Free energy of dense polymers with rings on the square lattice

Each edge of the infinite square lattice is empty (0) or carries a bond (1). A vertex has Boltzmann weight 3 with one bond or two bonds at a right angle; 1 with two bonds in line; and is otherwise forbidden. Bound κ = lim Z^(1/N), where Z sums these weights on a rectangle of N vertices, with the outgoing edges free. The free energy per vertex is −kT ln κ.

Bounds are rounded outwards (lower ones down, upper ones up). Gaps and percentages come from the printed numbers.

Let λₙ and μₙ be the growth factors of Z per row on an open strip and on a cylinder, with rows of n vertices. Building Z column by column instead uses a matrix S that is symmetric, because the weights are mirror symmetric. Rayleigh's principle for S, with half of a strip as trial vector, gives κ^(n−m) ≥ λₙ/λₘ for even m < n, and tr Sⁿ gives κⁿ ≤ μₙ for even n (Calkin–Wilf).

Each growth factor is the top eigenvalue of a transfer matrix T, in which a row stands for the n edges that lead to the next. Rows equivalent under spatial symmetry form one class. Entry (i, j) sums the weights of all rows of class j that can follow one of class i. Rows that are forbidden, or that nothing can follow, are left out.

With no vertices a row is one free edge, so λ₀ = 2.
Strip of 1, on 0, 1: T = [7 9; 9 1], so λ₁ = 4 + 3√10 ≈ 13.487.
Strip of 2, on 00, 01, 11: T = [25 60 45; 30 48 6; 45 12 1] has the characteristic factor x³ − 74x² − 2624x + 67200, so λ₂ ≈ 94.273.
Cylinder of 2, joined both ways round, on 00, 01, 11: T = [19 36 27; 18 27 3; 27 6 1] has the characteristic factor x³ − 47x² − 836x + 14328, so μ₂ ≈ 57.233.
Strip of 3, on 000, 001, 010, 011, 101, 111: T = [88 222 99 306 117 216; 111 129 153 237 9 27; 99 306 9 36 216 36; 153 237 18 39 27 6; 117 18 216 54 0 3; 216 54 36 12 3 1] maps (47, 34, 34, 27, 23, 21) to (30539, 21978, 22059, 17661, 14976, 13626), so 21978/34 ≤ λ₃ ≤ 17661/27. Numerically, λ₃ ≈ 649.50.
Cylinder of 3, on 000, 001, 011, 111: T = [28 135 189 108; 45 135 126 18; 63 126 36 3; 108 54 9 1] maps (41, 32, 25, 21) to (12461, 9693, 7578, 6402), so 9693/32 ≤ μ₃ ≤ 6402/21. Numerically, μ₃ ≈ 303.33.
Strip of 4, on 0000, 0001, 0010, 0011, 0101, 0110, 0111, 1001, 1011, 1111: T = [313 762 738 1116 756 522 1458 522 1242 1053; 381 561 936 696 648 729 1143 63 144 135; 369 936 558 801 756 63 207 621 1107 162; 558 696 801 1065 144 126 183 90 144 27; 378 648 756 144 1053 81 171 54 135 18; 522 1458 126 252 162 9 36 1053 324 36; 729 1143 207 183 171 18 39 135 45 6; 522 126 1242 180 108 1053 270 9 18 18; 621 144 1107 144 135 162 45 9 18 3; 1053 270 324 54 36 36 12 18 6 1] maps (43, 31, 31, 25, 21, 25, 19, 23, 17, 15) to (193402, 139662, 139122, 111600, 94572, 112428, 86514, 103860, 77382, 67458), so 111600/25 ≤ λ₄ ≤ 86514/19. Numerically, λ₄ ≈ 4501.5.
Cylinder of 4, on 0000, 0001, 0011, 0101, 0111, 1111: T = [199 828 1224 324 1404 567; 207 783 774 351 684 81; 306 774 702 54 180 18; 162 702 108 567 162 9; 351 684 180 81 45 3; 567 324 72 18 12 1] maps (39, 27, 22, 17, 16, 14) to (92955, 64287, 52326, 40005, 38256, 32957), so 40005/17 ≤ μ₄ ≤ 38256/16. Numerically, μ₄ ≈ 2379.5.

Each eigenvalue lies between a Rayleigh quotient and the largest ratio (Tv)ᵢ/vᵢ of a positive vector (Collatz–Wielandt), and what follows uses those enclosures unrounded, or the exact values. The table skips some odd n, takes the best m, and gives the least gap so far in ln κ over the estimated entropy, Δ ≈ 0.911 per vertex.
n | m | κ ≥ | κ ≤ | gap/Δ | time
1 | 0 | 6.7434 | – | – | <0.01 s
2 | 0 | 6.8655 | 7.5653 | 11% | <0.01 s
3 | 2 | 6.8895 | – | 10% | <0.01 s
4 | 2 | 6.9101 | 6.9844 | 1.2% | <0.01 s
5 | 4 | 6.9140 | – | 1.1% | <0.01 s
6 | 4 | 6.9174 | 6.9279 | 0.17% | <0.01 s
8 | 6 | 6.9186 | 6.9204 | 0.029% | <0.01 s
10 | 8 | 6.91885 | 6.91915 | 0.0048% | <0.01 s
12 | 10 | 6.918892 | 6.918945 | 0.00084% | 0.03 s
14 | 12 | 6.9188978 | 6.9189079 | 0.00016% | 0.1 s
16 | 14 | 6.9188988 | 6.9189009 | 3.3×10⁻⁵% | 0.6 s

Parity matters here: λ₂/λ₁ = 6.990 exceeds κ and μ₃^(1/3) = 6.719 is below κ. In ln κ, the row n = 4 lies 0.14% of Δ below the best lower bound and 1.0% above the best upper one, whereas the naive λ₄^(1/4) = 8.191 lies 19% above the upper.

Altogether 1.93425662 ≤ ln κ ≤ 1.93425693. Averaging each vertex weight independently, like Pauling, gives κ ≈ 4 × 26/16 = 6.5000, whose logarithm lies 6.9% of Δ below the lower bound.